Concavity in a coupling for Rydberg atoms with blockade on a graph of six sites and ten bonds

The bonds ⟨ij⟩ are 1–2, 2–3, 2–4, 2–5, 3–4, 3–5, 3–6, 4–5, 4–6, 5–6. Each atom is 0 or 1 (excited, at energy δ), and bonded atoms are never both excited. Each allowed flip has amplitude −g. Bound the lowest eigenvalue E(δ) over the whole range given, and at its midpoint the ground-state mean O of dH/dδ, which is the number of excited sites.
  (a) g = 3; −3 ≤ δ ≤ 1
  (b) g = 1; −1 ≤ δ ≤ 1
  (c) g = 2; −2 ≤ δ ≤ 0

Bounds are rounded outwards (lower ones down, upper ones up). Percentages come from the rounded numbers as printed.

(a) No off-diagonal element is positive, so by Perron–Frobenius some ground state is nonnegative and has every symmetry. Up to the site permutations (3 4 5) and (3 4), the amplitudes (with their weights) are ψ₁ on 000000 (1), ψ₂ on 100000 (1), ψ₃ on 010000 (1), ψ₄ on 001000 (3), ψ₅ on 000001 (1), ψ₆ on 101000 (3), ψ₇ on 100001 (1), ψ₈ on 010001 (1). The weight w counts the configurations that share an amplitude. H is symmetric for the squared norm Σ wψ², and ⟨H⟩ = Σ wψ(Hψ)/Σ wψ². On the amplitudes, H acts as
  (Hψ)₁ = −3ψ₂ − 3ψ₃ − 9ψ₄ − 3ψ₅
  (Hψ)₂ = −3ψ₁ + δψ₂ − 9ψ₆ − 3ψ₇
  (Hψ)₃ = −3ψ₁ + δψ₃ − 3ψ₈
  (Hψ)₄ = −3ψ₁ + δψ₄ − 3ψ₆
  (Hψ)₅ = −3ψ₁ + δψ₅ − 3ψ₇ − 3ψ₈
  (Hψ)₆ = −3ψ₂ − 3ψ₄ + 2δψ₆
  (Hψ)₇ = −3ψ₂ − 3ψ₅ + 2δψ₇
  (Hψ)₈ = −3ψ₃ − 3ψ₅ + 2δψ₈

For any positive ψ, the lowest level is a weighted average of the entry-by-entry ratios Hψ/ψ, as the overlap of ψ with that nonnegative ground state shows. So the least ratio is a lower bound (Barta). Barta's bound at the two ends:
  at δ = −3, ψ = (43, 58, 21, 24, 33, 36, 40, 24) gives Hψ = (−552, −747, −264, −309, −420, −462, −513, −306) and E ≥ −747/58 ≥ −12.88
  at δ = 1, ψ = (58, 42, 23, 24, 29, 19, 20, 15) gives Hψ = (−498, −363, −196, −207, −250, −160, −173, −126) and E ≥ −8.65
A minimum of linear functions is concave, so in between E lies above the chord through these bounds: E ≥ −9.7075 + 1.0575δ.

The trial state (15, 15, 7, 7, 9, 8, 9, 6) gives
  E ≤ [−2340 − 2160 − 441 − 1449 − 810 − 1584 − 648 − 288 + (225 + 49 + 147 + 81 + 384 + 162 + 72)δ]/(225 + 225 + 49 + 147 + 81 + 192 + 81 + 36) = (−9720 + 1120δ)/1036,
so −10.765 ≤ E(−1) ≤ −10.46. The midpoint's ground state is a trial state at both ends, so E(midpoint ± s) ≤ E(midpoint) ± sO. Thus (−8.65 + 10.46)/2 ≤ O ≤ (−10.46 + 12.88)/2, or 0.905 ≤ O ≤ 1.210. Numerically (uncertified) E(−1) ≈ −10.471 and O ≈ 1.062, so the range is 29% of |O|.

(b) Now
  (Hψ)₁ = −ψ₂ − ψ₃ − 3ψ₄ − ψ₅
  (Hψ)₂ = −ψ₁ + δψ₂ − 3ψ₆ − ψ₇
  (Hψ)₃ = −ψ₁ + δψ₃ − ψ₈
  (Hψ)₄ = −ψ₁ + δψ₄ − ψ₆
  (Hψ)₅ = −ψ₁ + δψ₅ − ψ₇ − ψ₈
  (Hψ)₆ = −ψ₂ − ψ₄ + 2δψ₆
  (Hψ)₇ = −ψ₂ − ψ₅ + 2δψ₇
  (Hψ)₈ = −ψ₃ − ψ₅ + 2δψ₈

Barta's bound at the two ends:
  at δ = −1, ψ = (43, 58, 21, 24, 33, 36, 40, 24) gives Hψ = (−184, −249, −88, −103, −140, −154, −171, −102) and E ≥ −249/58 ≥ −4.30
  at δ = 1, ψ = (53, 29, 19, 19, 22, 11, 12, 10) gives Hψ = (−127, −69, −44, −45, −53, −26, −27, −21) and E ≥ −53/22 ≥ −2.41
The chord gives E ≥ −3.355 + 0.945δ.

The trial state (9, 8, 4, 4, 5, 4, 4, 3) gives
  E ≤ [−261 − 200 − 48 − 156 − 80 − 144 − 52 − 27 + (64 + 16 + 48 + 25 + 96 + 32 + 18)δ]/(81 + 64 + 16 + 48 + 25 + 48 + 16 + 9) = (−968 + 299δ)/307,
so −3.355 ≤ E(0) ≤ −3.15. The ends then give (−2.41 + 3.15) ≤ O ≤ (−3.15 + 4.3), or 0.740 ≤ O ≤ 1.150. Numerically E(0) ≈ −3.156 and O ≈ 0.943, so the range is 43% of |O|.

(c) Now
  (Hψ)₁ = −2ψ₂ − 2ψ₃ − 6ψ₄ − 2ψ₅
  (Hψ)₂ = −2ψ₁ + δψ₂ − 6ψ₆ − 2ψ₇
  (Hψ)₃ = −2ψ₁ + δψ₃ − 2ψ₈
  (Hψ)₄ = −2ψ₁ + δψ₄ − 2ψ₆
  (Hψ)₅ = −2ψ₁ + δψ₅ − 2ψ₇ − 2ψ₈
  (Hψ)₆ = −2ψ₂ − 2ψ₄ + 2δψ₆
  (Hψ)₇ = −2ψ₂ − 2ψ₅ + 2δψ₇
  (Hψ)₈ = −2ψ₃ − 2ψ₅ + 2δψ₈

Barta's bound at the two ends:
  at δ = −2, ψ = (43, 58, 21, 24, 33, 36, 40, 24) gives Hψ = (−368, −498, −176, −206, −280, −308, −342, −204) and E ≥ −249/29 ≥ −8.59
  at δ = 0, ψ = (56, 48, 23, 25, 31, 23, 25, 17) gives Hψ = (−354, −300, −146, −158, −196, −146, −158, −108) and E ≥ −108/17 ≥ −6.36
The chord gives E ≥ −6.36 + 1.115δ.

The trial state (12, 13, 5, 6, 8, 7, 8, 5) gives
  E ≤ [−1056 − 1066 − 170 − 684 − 400 − 798 − 336 − 130 + (169 + 25 + 108 + 64 + 294 + 128 + 50)δ]/(144 + 169 + 25 + 108 + 64 + 147 + 64 + 25) = (−4640 + 838δ)/746,
so −7.475 ≤ E(−1) ≤ −7.34. The ends then give (−6.36 + 7.34) ≤ O ≤ (−7.34 + 8.59), or 0.980 ≤ O ≤ 1.250. Numerically E(−1) ≈ −7.345 and O ≈ 1.122, so the range is 24% of |O|.